Dipole sum rules for the m = 0 state of planar hydrogen with flux 1/6, and the bounds that they give

In atomic units and the continuum, H = −½∇² − 1/r in the plane, with an Aharonov–Bohm flux at the origin that shifts each angular momentum m to m + 1/6 (with solutions regular there), and ψ is its nodeless state with m = 0, of energy E = −9/8. The operator W = x + iy raises its angular momentum by 1. Let w be the weights of the normalized Wψ on the levels of H, continuum included, and ω their energies above E, in units of 2|E|. From the sums t_k = Σw/ωᵏ, bound this channel's mean excitation energy I, defined by t₋₁ ln I = Σwω ln ω; and X = Σww′/(ω + ω′), this channel's dispersion sum for two such systems. Bounds are rounded outwards. Widths are taken from the printed bounds; other table entries, intermediate steps and diagnostics use unrounded values.

With s = 3r/2, the reduced radial function of Wψ is g = s^(5/3) e⁻ˢ, with the moments ⟨s⁻²⟩ = 18/35, ⟨s⁻¹⟩ = 3/5, ⟨s⟩ = 13/6, ⟨s²⟩ = 52/9 and ⟨s³⟩ = 494/27. In its channel, K = (H − E)/(2|E|) acts as K sʲg = [(j + 1)sʲ⁻¹ − ½j(j + 7/3)sʲ⁻²]g. Its lowest levels are ω₁ = ½(1 − (2/5)²) = 21/50 and ω₂ = ½(1 − (1/4)²) = 15/32, and the continuum starts at ½. Since Kg = g/s, t₋₁ = 3/5 and t₋₂ = 18/35.

Inverse powers stay polynomial (Dalgarno–Lewis). Matching from the top power down gives K⁻¹g = (5/6 + s/2)g, K⁻²g = (35/27 + 7s/9 + s²/6)g and K⁻³g = (1175/486 + 235s/162 + 10s²/27 + s³/24)g. So t₁ = 5/6 + 13/12 = 23/12, t₂ = ‖K⁻¹g‖²/‖g‖² = 25/36 + 65/36 + 13/9 = 71/18, and likewise t₃ = 457/54, t₄ = 1007/54 and t₅ = 488047/11664. All sums to t₁₈ take 33 ms in exact arithmetic. They are moments in u = 1/ω, which lies between 0 and 50/21. Gauss's rule with k free nodes matches 2k moments, and Radau's, with one more node fixed, matches 2k + 1. If a function's next derivative keeps one sign, so does the error of either.

For I, −ln u has positive even derivatives, so Gauss's rule for the weights wω is too low. Those of −u ln u are negative, so the rule for wω² is too high. One node each gives t₋₁/t₀ = 3/5 ≤ I ≤ t₋₂/t₋₁ = 6/7. Two nodes are the roots of 65/36 − 3u + u² and of 35/36 − 5u/2 + u². They put 0.2250 at 0.8333 and 0.3750 at 2.167 in the first case, and 0.2850 at 0.4817 and 0.2293 at 2.018 in the second.
k | last sum used | lower | upper | width/I
1 | t₀ | 0.600 | 0.858 | 38%
2 | t₂ | 0.660 | 0.688 | 4.2%
3 | t₄ | 0.6699 | 0.6772 | 1.1%
4 | t₆ | 0.6724 | 0.6751 | 0.40%
5 | t₈ | 0.6732 | 0.6745 | 0.19%
6 | t₁₀ | 0.67363 | 0.67426 | 0.093%
The closed-form spectrum gives I = 0.674035 to six digits (uncertified).

For X, the kernel uu′/(u + u′) has negative even derivatives in each variable, so Gauss's rule for w is too high. That for wω, with the kernel u²u′²/(u + u′), is too low. One node each gives 1/(2t₋₁) = 5/6 ≤ X ≤ t₁/2 = 23/24. Two nodes for w are the roots of 22/9 − 10u/3 + u², with 0.2835 at 1.089 and 0.7165 at 2.244. So X ≤ 0.2835²×0.54466 + 2×0.2835×0.7165×0.73333 + 0.7165²×1.1220 < 0.9178. For wω they are 0.2250 at 0.8333 and 0.3750 at 2.167.
k | last sum used | lower | upper | width/X
1 | t₁ | 0.833 | 0.959 | 14%
2 | t₃ | 0.9131 | 0.9178 | 0.51%
3 | t₅ | 0.91631 | 0.91651 | 0.022%
4 | t₇ | 0.9164444 | 0.9164537 | 0.0010%
5 | t₉ | 0.91645052 | 0.91645118 | 7.2×10⁻⁵%
The closed-form spectrum gives X = 0.916451 to six digits (uncertified).